A sum of squares for spinless fermions on the complete bipartite graph of 2 + 3 sites

The c are fermion operators, and n = c†c. There are N particles. Enclose the lowest eigenvalue E₀ of
  (a) H = −2n₁n₃ − 2n₁n₄ − 2n₁n₅ − 2n₂n₃ − 2n₂n₄ − 2n₂n₅ − (3c†₁c₃ + 3c†₁c₄ + 3c†₁c₅ + 3c†₂c₃ + 3c†₂c₄ + 3c†₂c₅ + h.c.); N = 2
  (b) H = 2n₁n₃ + 2n₁n₄ + 2n₁n₅ + 2n₂n₃ + 2n₂n₄ + 2n₂n₅ − (c†₁c₃ + c†₁c₄ + c†₁c₅ + c†₂c₃ + c†₂c₄ + c†₂c₅ + h.c.); N = 2

Bounds are rounded outwards (lower ones down, upper ones up). Unless stated otherwise, percentages come from the rounded numbers as printed.

(a) The aim is to write the energy as a constant plus squares A†A, whose means cannot be negative. H is unchanged by complex conjugation and the site permutations (3 4 5), (1 2) and (3 4). Average the ground state over the group that these generate, and write ≃ between operators that then have equal means. Then H ≃ −36c†₁c₃ − 12n₁n₃. Take
  A₁ = 2c₁ + 12c₂ − 7c₃ + 2c₄ − 12c₅ − n₁c₃ + 5n₂c₃ − 6n₂c₄ + 7n₂c₅ + 2n₃c₁ − 5n₃c₂ + 3n₄c₂ − 6n₅c₂
    A₁†A₁ = 4n₁ + 144n₂ + 49n₃ + 4n₄ + 144n₅ + 27n₁n₃ − 140n₂n₃ + 93n₂n₄ − 227n₂n₅ − 10n₁n₂n₃ − 30n₂n₃n₄ + 60n₂n₃n₅ − 36n₂n₄n₅ + (24c†₁c₂ − 14c†₁c₃ + 4c†₁c₄ − 24c†₁c₅ − 84c†₂c₃ + 24c†₂c₄ − 144c†₂c₅ − 14c†₃c₄ + 84c†₃c₅ − 24c†₄c₅ − 12n₁c†₂c₃ − 2n₁c†₃c₄ + 12n₁c†₃c₅ + 10n₂c†₁c₃ − 12n₂c†₁c₄ + 14n₂c†₁c₅ + 22n₂c†₃c₄ − 74n₂c†₃c₅ + 44n₂c†₄c₅ + 4n₃c†₁c₂ + 4n₃c†₁c₄ − 24n₃c†₁c₅ − 10n₃c†₂c₄ + 60n₃c†₂c₅ + 6n₄c†₁c₂ − 21n₄c†₂c₃ − 36n₄c†₂c₅ − 12n₅c†₁c₂ + 42n₅c†₂c₃ − 12n₅c†₂c₄ + 6n₁n₂c†₃c₄ − 7n₁n₂c†₃c₅ − 3n₁n₄c†₂c₃ + 6n₁n₅c†₂c₃ − 12n₂n₃c†₁c₄ + 14n₂n₃c†₁c₅ + 6n₃n₄c†₁c₂ − 12n₃n₅c†₁c₂ + h.c.) ≃ 148n₁ + 197n₃ + 48c†₁c₂ − 476c†₁c₃ + 92c†₃c₄ − 247n₁n₃ + 4n₁c†₃c₄ − 4n₃c†₁c₂ + 6n₃c†₁c₄ − 10n₁n₂n₃ − 6n₁n₃n₄ − 2n₁n₂c†₃c₄ + 10n₁n₃c†₂c₄ − 12n₃n₄c†₁c₂
  A₂ = 5c†₁ + 5c†₂ + 5c†₃ + 3c†₄ + 4c†₅ − n₁c†₃ + n₂c†₄
    A₂†A₂ = 100 − 34n₁ − 18n₂ − 25n₃ − 9n₄ − 16n₅ + 9n₁n₃ − 7n₂n₄ − (25c†₁c₂ + 20c†₁c₃ + 15c†₁c₄ + 20c†₁c₅ + 25c†₂c₃ + 20c†₂c₄ + 20c†₂c₅ + 15c†₃c₄ + 20c†₃c₅ + 12c†₄c₅ − 5n₁c†₂c₃ − 3n₁c†₃c₄ − 4n₁c†₃c₅ + 5n₂c†₁c₄ + 5n₂c†₃c₄ + 4n₂c†₄c₅ − n₁n₂c†₃c₄ + h.c.) ≃ 100 − 52n₁ − 50n₃ − 50c†₁c₂ − 240c†₁c₃ − 94c†₃c₄ + 2n₁n₃ − 4n₁c†₃c₄ + 2n₁n₂c†₃c₄
  (Σn − 2) ≃ −2 + 2n₁ + 3n₃, whose mean is 0
Let W = A₁†A₁ + A₂†A₂ − 49(Σn − 2), and compare it with the energy term by term:
operator | coefficient in W | in 20H
c†₁c₃ | −476 − 240 = −716 | −720
n₁n₃ | −247 + 2 = −245 | −240
n₁ | 148 − 52 − 49·2 = −2 | 0
c†₁c₂ | 48 − 50 = −2 | 0
n₃c†₁c₂ | −4 | 0
n₃ | 197 − 50 − 49·3 = 0 | 0
c†₃c₄ | 92 − 94 = −2 | 0
n₃c†₁c₄ | 6 | 0
n₁c†₃c₄ | 4 − 4 = 0 | 0
n₃n₄c†₁c₂ | −12 | 0
n₁n₃c†₂c₄ | 10 | 0
n₁n₂n₃ | −10 | 0
n₁n₂c†₃c₄ | −2 + 2 = 0 | 0
n₁n₃n₄ | −6 | 0
1 | 100 − 49·(−2) = 198 | 0
So 20H ≃ W − 198 + 2n₁ + 2c†₁c₂ − 4c†₁c₃ + 2c†₃c₄ + 5n₁n₃ + 4n₃c†₁c₂ − 6n₃c†₁c₄ + 10n₁n₂n₃ + 6n₁n₃n₄ − 10n₁n₃c†₂c₄ + 12n₃n₄c†₁c₂. As ⟨W⟩ ≥ 0 and products of n's have means in [0, 1] and the other terms in [−½, ½], E₀ ≥ (−198 − 1 − 2 − 1 − 2 − 3 − 5 − 6)/20 = −109/10 = −10.9.

For an upper bound, take the state (unnormalized; a ket lists its sites' occupations, and its own creation operators stand in the order of those sites):
  2|11000⟩ + |10100⟩ + |10010⟩ + |10001⟩ − |01100⟩ − |01010⟩ − |01001⟩ on sites 1, 2, 3, 4 and 5, with ⟨c†₁c₃⟩ = ⟨c†₁c₄⟩ = ⟨c†₁c₅⟩ = ⟨c†₂c₃⟩ = ⟨c†₂c₄⟩ = ⟨c†₂c₅⟩ = 1/5, ⟨n₁n₃⟩ = ⟨n₁n₄⟩ = ⟨n₁n₅⟩ = ⟨n₂n₃⟩ = ⟨n₂n₄⟩ = ⟨n₂n₅⟩ = 1/10
This gives −36·(1/5) = −36/5 from the hopping and −12·(1/10) = −6/5 from the interaction. So ⟨H⟩ = −42/5 = −8.4.

Hence −10.9 ≤ E₀ ≤ −8.4, a gap of 35% of the energy that the trial state gains by hopping (7.2). Numerically (uncertified) E₀ ≈ −8.4162, so the lower bound has over 99% of the slack. Of the unrounded lower bound's slack in the ground state, in shares rounded to add up, the squares in turn hold 57%, 2%, and the leftover terms 41%.

(b) Average as before. Then H ≃ −12c†₁c₃ + 12n₁n₃. Take
  A₁ = n₂c₃ + n₂c₄ + n₂c₅
    A₁†A₁ = n₂n₃ + n₂n₄ + n₂n₅ + (n₂c†₃c₄ + n₂c†₃c₅ + n₂c†₄c₅ + h.c.) ≃ 3n₁n₃ + 6n₁c†₃c₄
  A₂ = 3c†₁ + 4c†₂ + 4c†₃ + 2c†₄ + 3c†₅ − 4n₂c†₃ − 4n₃c†₂
    A₂†A₂ = 54 − 9n₁ − 32n₂ − 32n₃ − 4n₄ − 9n₅ + 32n₂n₃ − (12c†₁c₂ + 12c†₁c₃ + 6c†₁c₄ + 9c†₁c₅ + 8c†₂c₄ + 12c†₂c₅ + 8c†₃c₄ + 12c†₃c₅ + 6c†₄c₅ − 12n₂c†₁c₃ − 8n₂c†₃c₄ − 12n₂c†₃c₅ − 12n₃c†₁c₂ − 8n₃c†₂c₄ − 12n₃c†₂c₅ + h.c.) ≃ 54 − 41n₁ − 45n₃ − 24c†₁c₂ − 94c†₁c₃ − 52c†₃c₄ + 32n₁n₃ + 24n₁c†₂c₃ + 40n₁c†₃c₄ + 24n₃c†₁c₂ + 40n₃c†₁c₄
  A₃ = 8 − 6n₂ − 6n₃ − 5c†₁c₃ − 3c†₁c₄ − c†₁c₅ + c†₂c₅ − 4c†₄c₂ − 2c†₅c₁ − 6c†₅c₂ + 13n₁n₅ − 6n₂n₄
    A₃†A₃ = 64 + 4n₁ − 8n₂ − 35n₃ + 9n₄ + 2n₅ − 25n₁n₃ − 9n₁n₄ + 372n₁n₅ + 72n₂n₃ − 4n₂n₄ − 37n₂n₅ − 156n₁n₂n₅ − 156n₁n₃n₅ + 72n₂n₃n₄ − 156n₁n₂n₄n₅ + (12c†₁c₂ − 40c†₁c₃ − 24c†₁c₄ − 24c†₁c₅ − 32c†₂c₄ − 46c†₂c₅ + 15c†₃c₄ + 5c†₃c₅ + 3c†₄c₅ − 78n₁c†₂c₅ − 15n₁c†₃c₄ − 5n₁c†₃c₅ − 3n₁c†₄c₅ + 30n₂c†₁c₃ + 18n₂c†₁c₄ + 18n₂c†₁c₅ − 24n₂c†₄c₅ + 18n₃c†₁c₄ + 18n₃c†₁c₅ + 24n₃c†₂c₄ + 30n₃c†₂c₅ − 6n₄c†₂c₅ − 11n₅c†₁c₂ − 65n₅c†₁c₃ − 39n₅c†₁c₄ + 20c†₁c†₂c₄c₃ + 30c†₁c†₂c₅c₃ + 14c†₁c†₂c₅c₄ − 8c†₁c†₄c₅c₂ + 5c†₁c†₅c₃c₂ + 3c†₁c†₅c₄c₂ − 52n₁n₅c†₂c₄ + 30n₂n₄c†₁c₃ + 18n₂n₄c†₁c₅ + h.c.) ≃ 64 − 4n₁ − 24n₃ + 24c†₁c₂ − 332c†₁c₃ + 46c†₃c₄ + 369n₁n₃ − 24n₁c†₂c₃ − 94n₁c†₃c₄ − 22n₃c†₁c₂ − 40n₃c†₁c₄ − 156n₁n₂n₃ − 84n₁n₃n₄ − 8n₁n₃c†₂c₄ − 156n₁n₂n₃n₄
  (Σn − 2) ≃ −2 + 2n₁ + 3n₃, whose mean is 0
Let W = 9A₁†A₁ + A₂†A₂ + A₃†A₃ + 23(Σn − 2):
operator | in W | in 36H
c†₁c₃ | −94 − 332 = −426 | −432
n₁n₃ | 9·3 + 32 + 369 = 428 | 432
n₁c†₃c₄ | 9·6 + 40 − 94 = 0 | 0
n₁ | −41 − 4 + 23·2 = 1 | 0
c†₁c₂ | −24 + 24 = 0 | 0
n₃c†₁c₂ | 24 − 22 = 2 | 0
n₁c†₂c₃ | 24 − 24 = 0 | 0
n₃ | −45 − 24 + 23·3 = 0 | 0
c†₃c₄ | −52 + 46 = −6 | 0
n₃c†₁c₄ | 40 − 40 = 0 | 0
n₁n₂n₃ | −156 | 0
n₁n₃n₄ | −84 | 0
n₁n₃c†₂c₄ | −8 | 0
n₁n₂n₃n₄ | −156 | 0
1 | 54 + 64 + 23·(−2) = 72 | 0
So 36H ≃ W − 72 − n₁ − 6c†₁c₃ + 6c†₃c₄ + 4n₁n₃ − 2n₃c†₁c₂ + 156n₁n₂n₃ + 84n₁n₃n₄ + 8n₁n₃c†₂c₄ + 156n₁n₂n₃n₄. Thus E₀ ≥ (−72 − 1 − 3 − 3 − 1 − 4)/36 = −7/3 ≥ −2.3334.

For an upper bound, take the state:
  4|11000⟩ + |10100⟩ + |10010⟩ + |10001⟩ − |01100⟩ − |01010⟩ − |01001⟩ on sites 1, 2, 3, 4 and 5, with ⟨c†₁c₃⟩ = ⟨c†₁c₄⟩ = ⟨c†₁c₅⟩ = ⟨c†₂c₃⟩ = ⟨c†₂c₄⟩ = ⟨c†₂c₅⟩ = 2/11, ⟨n₁n₃⟩ = ⟨n₁n₄⟩ = ⟨n₁n₅⟩ = ⟨n₂n₃⟩ = ⟨n₂n₄⟩ = ⟨n₂n₅⟩ = 1/22
This gives −12·(2/11) = −24/11 from the hopping and 12·(1/22) = 6/11 from the interaction. So ⟨H⟩ = −18/11 ≤ −1.6363.

Hence −2.3334 ≤ E₀ ≤ −1.6363, a gap of 32% of the energy that the trial state gains by hopping (2.182). Numerically E₀ ≈ −1.6458, so the lower bound has 99% of the slack. The squares hold 6%, 11%, 38%, and the leftover terms 45%, on average over the degenerate ground states.